Free energy of a five-colour vertex model on the square lattice

Each edge of the infinite square lattice has one of the colours a, b, c, d, e. Counting the distinct colours on its four edges, a vertex has Boltzmann weight 1 with one colour, three colours or four colours; 2 with two colours. Bound κ = lim Z^(1/N), where Z sums these weights on a rectangle of N vertices, with the outgoing edges free. The free energy per vertex is −kT ln κ.

Bounds are rounded outwards (lower ones down, upper ones up), and the gaps between them come from the printed numbers.

Let λₙ and μₙ be the growth factors of Z per row on an open strip and on a cylinder, with rows of n vertices. Building Z column by column instead uses a matrix S that is symmetric, because the weights are mirror symmetric. Rayleigh's principle for S, with half of a strip as trial vector, gives κ^(n−m) ≥ λₙ/λₘ for even m < n, and tr Sⁿ gives κⁿ ≤ μₙ for even n (Calkin–Wilf).

Each growth factor is the top eigenvalue of a transfer matrix T, in which a row stands for the n edges that lead to the next. Rows equivalent under spatial symmetry or any permutation of the states form one class. Entry (i, j) sums the weights of all rows of class j that can follow one of class i.

With no vertices a row is one free edge, so λ₀ = 5.
Strip of 1, on a alone: λ₁ = 153.
Strip of 2, on aa, ab: T = [969 3764; 941 3728], so λ₂ = (4697 + √21779777)/2 ≈ 4681.9.
Cylinder of 2, joined both ways round, on aa, ab: T = [209 760; 190 751], so μ₂ = 480 + 13√1289 ≈ 946.73.
Strip of 3, on aaa, aab, aba, abc: T = [6217 47560 23412 69228; 5945 46780 22900 68808; 5853 45800 22992 67932; 5769 45872 22644 68164] maps (2, 2, 2, 2) to (292834, 288866, 285154, 284898), so 284898/2 ≤ λ₃ ≤ 292834/2. Numerically, λ₃ ≈ 143272.
Cylinder of 3, on aaa, aab, abc: T = [1285 14412 13932; 1201 13952 13692; 1161 13692 13560] maps (2, 2, 2) to (59258, 57690, 56826), so 56826/2 ≤ μ₃ ≤ 59258/2. Numerically, μ₃ ≈ 28672.

Each eigenvalue lies between a Rayleigh quotient and the largest ratio (Tv)ᵢ/vᵢ of a positive vector (Collatz–Wielandt), and what follows uses those enclosures unrounded, or the exact values. The table takes the best m, and gives the least gap so far in ln κ over the estimated entropy, Δ ≈ 3.17 per vertex. The times at n = 3 and 5 include finding μₙ.
n | m | κ ≥ | κ ≤ | gap/Δ | time
1 | 0 | 30.6000 | – | – | <0.01 s
2 | 0 | 30.6004 | 30.7691 | 0.17% | <0.01 s
3 | 2 | 30.6009 | – | 0.17% | 0.02 s
4 | 2 | 30.60092 | 30.60116 | 0.00025% | 0.06 s
5 | 4 | 30.60092 | – | 0.00025% | 0.4 s
6 | 4 | 30.6009208576 | 30.6009213129 | 4.7×10⁻⁷% | 2 s
7 | 6 | 30.60092085 | – | 4.7×10⁻⁷% | 2 s
8 | 6 | 30.6009208576 | 30.6009208587 | 1.1×10⁻⁹% | 84 s

Altogether 3.421030101891 ≤ ln κ ≤ 3.421030101928. With all weights raised to the powers 1 ∓ 0.00002, μ₈ gives κ ≤ 30.6007655064 and κ ≤ 30.6010762131. As ln κ is convex in that power, chords to κ ≥ 30.6009208576 bound its slope, the mean log weight per vertex: 0.2538348 ≤ ⟨ln w⟩ ≤ 0.2538406. So the entropy has 3.1671895 ≤ ln κ − ⟨ln w⟩ ≤ 3.1671954.